Heat-bath dynamics of the 3-state Potts chain

Each site of an infinite chain has one of the colours a, b, c. A configuration's weight has a factor 1/2 for each pair of equal neighbours and 2 for each a. At rate 1 each site is redrawn given all the others. Bound the generator's gap Δ in equilibrium.

All bounds are rounded outwards (lower ones down, upper ones up). The percentage width comes from the printed bounds, as does the percentage after “at least”, which is rounded down.

Minus the generator is H = Σhᵢ, with projectors hᵢ = 1 − (conditional average over site i). In each context, with a dot for that site, the odds of a:b:c are
1:2:2 in a·a
2:1:2 in a·b b·a
2:2:1 in a·c c·a
8:1:4 in b·b
4:1:1 in b·c c·b
8:4:1 in c·c

Path coupling gives Δ ≥ κ if a one-site difference between two copies always heals faster, by κ, than it spreads. The difference heals at rate 1, and spreads at the total variation by which it shifts a neighbour's law. When the site beyond is a, b, c, that is:
difference | either side | worst total
a/b | 1/5, 14/65, 4/15 | 8/15
a/c | 1/5, 4/15, 14/65 | 8/15
b/c | 1/5, 11/78, 11/78 | 2/5
So κ = 1 − 8/15 = 7/15.

H² is H plus anticommutators, and only nearby ones can be negative. They obey {hᵢ,hⱼ} ≥ −c(hᵢ + hⱼ), with c the largest canonical correlation below 1 between the two sites, given the rest. The leading cases, one for each nonzero value:
context | joint weights | c²
a··a | [[1,2,2], [2,1,2], [2,2,1]] | 1/25
a··b | [[4,2,4], [8,1,4], [8,2,2]] | (50x − 1)(39x − 2) = 0, x = 2/39
b··b | [[16,8,16], [8,1,4], [16,4,4]] | (100x − 1)(1521x − 100) = 0, x = 100/1521
b··c | [[8,8,4], [4,1,1], [8,4,1]] | 152100x² − 10201x + 100 = 0, x = 0.0551
So c ≤ 10/39: H² ≥ (1 − 2c)H gives Δ ≥ 19/39.

The transfer matrix on a, b, c is [[2,2,2], [4,1,2], [4,2,1]]/2. From (2x + 1)(2x² − 5x − 5) = 0 its top eigenvalue is (5 + √65)/4, with left vector (1, 0.5664, 0.5664) and right (1, 1.133, 1.133). Unrounded, these give P(aa) = 0.134, P(ab) = 0.152, P(ac) = 0.152, P(ba) = 0.152, P(bb) = 0.043, P(bc) = 0.086, P(ca) = 0.152, P(cb) = 0.086, P(cc) = 0.043.

Upper bounds. A test function Σₓe^(ikx)uₓ gives Δ ≤ f/S, its Dirichlet form over its variance, per site. Below, [w] is 1 where the string w occurs and 0 elsewhere. For u = [a] at k = π, f sums probability × rate × |change|² over one direction of each move that contributes: a(b→a)a 0.0821 × 1/5 × 1; a(b→a)b 0.0233 × 2/5 × 1; a(b→a)c 0.0465 × 2/5 × 1; a(c→a)a 0.0821 × 1/5 × 1; a(c→a)b 0.0465 × 2/5 × 1; a(c→a)c 0.0233 × 2/5 × 1; b(b→a)a 0.0233 × 2/5 × 1; b(b→a)b 0.00659 × 8/13 × 1; b(b→a)c 0.0132 × 2/3 × 1; b(c→a)a 0.0465 × 2/5 × 1; b(c→a)b 0.0264 × 8/13 × 1; b(c→a)c 0.0132 × 2/3 × 1; c(b→a)a 0.0465 × 2/5 × 1; c(b→a)b 0.0132 × 2/3 × 1; c(b→a)c 0.0264 × 8/13 × 1; c(c→a)a 0.0233 × 2/5 × 1; c(c→a)b 0.0132 × 2/3 × 1; c(c→a)c 0.00659 × 8/13 × 1. S is the Fourier sum of the covariances at all distances, and both come from unrounded values. The best few distinct bounds from each length of string, with k the best multiple of π/2 or π/3 for each u:
u | mean | covariance at distance 0, 1, … | k | S | f | Δ ≤
[a] | 0.438 | 0.246, −0.0577, 0.0135 | π | 0.397 | 0.220 | 0.555
[b] | 0.281 | 0.202, −0.0359, 0.00668 | π | 0.291 | 0.189 | 0.650
[a] − [b] | 0.157 | 0.694, −0.151, 0.0337 | π | 1.084 | 0.6290 | 0.581
[b] − [c] | 0 | 0.562, −0.0861, 0.0132 | π | 0.765 | 0.534 | 0.699
[ab] | 0.152 | 0.129, −0.0231, 0.00541 | π | 0.189 | 0.180 | 0.953
[bc] | 0.0861 | 0.0786, −0.00740, 0.000665 | π | 0.0947 | 0.119 | 1.26
[aba] | 0.0821 | 0.0754, −0.00675, 0.00866 | π | 0.1115 | 0.1322 | 1.19
[bab] | 0.0527 | 0.0499, −0.00278, 0.00711 | π | 0.0728 | 0.0986 | 1.36
Optimizing u on 2, 3, 4, 5 sites (6, 18, 54, 162 parameters, 0.1 s) gives Δ ≤ 0.5548, 0.55426, 0.55426, 0.55426 at k = π.

Lower bounds. Let εₘ be the least nonzero level of m consecutive terms with the worst fixed boundary. Terms more than 1 apart commute, so their products are ≥ 0, and ‖h‖ ≤ 1. Squaring the block and adding its translates, as Knabe did, then gives Δ ≥ (mεₘ − 1)/(m − 1). Gosset and Mozgunov's weights j(m + 1 − j) on the terms give (25/18)(ε₃ − 3/10) at m = 3. A semidefinite program also finds a γ for which H² − γH splits into positive m-term pieces and positive distant products, so Δ ≥ γ.
m | largest matrix | εₘ ≥ | that boundary | Knabe | Gosset–Mozgunov | unknowns in the program | γ | seconds
2 | 9 | 29/39 | b…b | 19/39 | 19/39 | 27 | 0.543 | 0.03
3 | 27 | 0.6712 | b…b | 0.5068 | 0.515 | 324 | 0.55376 | 0.08
4 | 81 | 0.6322 | b…b | 0.5096 | 0.514 | – | not run | 0.02
5 | 243 | 0.6098 | b…b | 0.512 | 0.510 | – | not run | 0.2

So 0.55376 ≤ Δ ≤ 0.55426, a width of 0.090% of the upper bound. The level ε₅ exceeds Δ by at least 10%.